Free energy of the three-state Potts antiferromagnet in a field on the king's-move lattice

The infinite king's-move lattice has a site at each integer (x,y). Bonds join sites that differ by (1,0), (0,1), (1,−1) or (1,1). Each site has a colour a, b or c. δᵢⱼ is 1 for equal colours, uᵢ is 1 for colour a, and both are otherwise 0. The Boltzmann weight has a factor (1/2)^δᵢⱼ for each bond and 3^uᵢ for each site. Bound κ = lim Z^(1/N), where Z sums these weights on a rectangle of N sites with free boundaries. The free energy per site is −kT ln κ.

Bounds are rounded outwards (lower ones down, upper ones up), and the gaps between them come from the printed numbers.

Let λₙ and μₙ be the growth factors of Z per row on an open strip and on a cylinder, with rows of n sites. Building Z column by column instead uses a matrix S that is symmetric, because the weights are mirror symmetric. Rayleigh's principle for S, with half of a strip as trial vector, gives κ^(n−m) ≥ λₙ/λₘ for odd m < n, and tr Sⁿ gives κⁿ ≤ μₙ for even n (Calkin–Wilf).

Each growth factor is the top eigenvalue of a transfer matrix T. Rows equivalent under spatial symmetry or exchanging b with c form one class. Entry (i, j) sums the weights of all rows of class j that can follow one of class i.

Strip of 1, on a, b: 2T = [3 4; 6 3], so λ₁ = (3 + 2√6)/2 ≈ 3.9495.
Strip of 2, on aa, ab, bb, bc: 32T = [9 96 32 64; 36 144 20 32; 144 240 17 16; 144 192 8 16] maps (32, 33, 55, 47) to (8224, 8508, 14215, 12136), so 8224/32 ≤ 32λ₂ ≤ 14215/55. Numerically, λ₂ ≈ 8.0567.
Cylinder of 2, joined both ways round, on aa, ab, bb, bc: 256T = [9 384 128 512; 72 816 72 192; 576 1728 65 64; 576 1152 16 80] maps (19, 18, 35, 26) to (24875, 23568, 45987, 34320), so 24875/19 ≤ 256μ₂ ≤ 34320/26. Numerically, μ₂ ≈ 5.1247.
Strip of 3, on aaa, aab, aba, abb, abc, bab, bac, bbb, bbc, bcb: 512T = [27 288 576 768 1536 384 384 256 1024 1024; 108 792 864 816 1536 576 576 160 576 512; 216 864 1728 960 1536 480 384 144 384 384; 864 2448 2880 1272 1536 864 576 132 240 192; 864 2304 2304 768 1536 576 576 48 192 192; 432 1728 1440 864 1152 960 768 136 320 256; 432 1728 1152 576 1152 768 960 64 320 256; 3456 5760 5184 1584 1152 1632 768 129 144 96; 3456 5184 3456 720 1152 960 960 36 120 96; 3456 4608 3456 576 1152 768 768 24 96 96] maps (24, 22, 23, 33, 27, 25, 22, 56, 45, 41) to (207496, 191232, 198624, 284616, 237504, 214528, 193792, 487608, 387816, 359616), so 214528/25 ≤ 512λ₃ ≤ 193792/22. Numerically, λ₃ ≈ 16.966.
Cylinder of 3, on aaa, aab, abb, abc, bbb, bbc: 4096T = [27 1728 4608 9216 1024 12288; 216 5184 5760 9216 576 4608; 1728 17280 9792 9216 520 1920; 1728 13824 4608 9216 128 1536; 13824 62208 18720 9216 513 864; 13824 41472 5760 9216 72 576] maps (11, 8, 11, 8, 27, 18) to (387369, 279432, 387288, 285120, 958779, 633240), so 279432/8 ≤ 4096μ₃ ≤ 285120/8. Numerically, μ₃ ≈ 8.5982.

Each eigenvalue lies between a Rayleigh quotient and the largest ratio (Tv)ᵢ/vᵢ of a positive vector (Collatz–Wielandt), and what follows uses those enclosures unrounded, or the exact values. The table takes the best m, and gives the least gap so far in ln κ over the estimated entropy, Δ ≈ 0.97 per site.
n | m | κ ≥ | κ ≤ | gap/Δ | time
2 | 1 | 2.0399 | 2.2638 | 11% | <0.01 s
3 | 1 | 2.0726 | – | 9.1% | <0.01 s
4 | 3 | 2.0770 | 2.1017 | 1.2% | <0.01 s
5 | 3 | 2.0847 | – | 0.84% | <0.01 s
6 | 3 | 2.0846 | 2.0892 | 0.22% | 0.01 s
7 | 5 | 2.0866 | – | 0.13% | <0.01 s
8 | 5 | 2.08656 | 2.08758 | 0.048% | 0.1 s
9 | 7 | 2.08708 | – | 0.025% | 0.07 s
10 | 7 | 2.08707 | 2.08733 | 0.012% | 0.7 s
11 | 9 | 2.087215 | – | 0.0057% | 0.7 s
12 | 9 | 2.087212 | 2.087277 | 0.0031% | 10 s

Parity matters here: λ₃/λ₂ = 2.106 exceeds κ and μ₃^(1/3) = 2.049 is below κ.

Altogether 2.087215 ≤ κ ≤ 2.087277, so 0.735830 ≤ ln κ ≤ 0.735861. With all weights raised to the powers 1 ∓ 0.02, μ₁₂ gives κ ≤ 2.097186 and κ ≤ 2.077577. As ln κ is convex in that power, chords to κ ≥ 2.087215 bound its slope, the mean log weight per site: −0.2383 ≤ ⟨ln w⟩ ≤ −0.2314. So the entropy has 0.9672 ≤ ln κ − ⟨ln w⟩ ≤ 0.9742.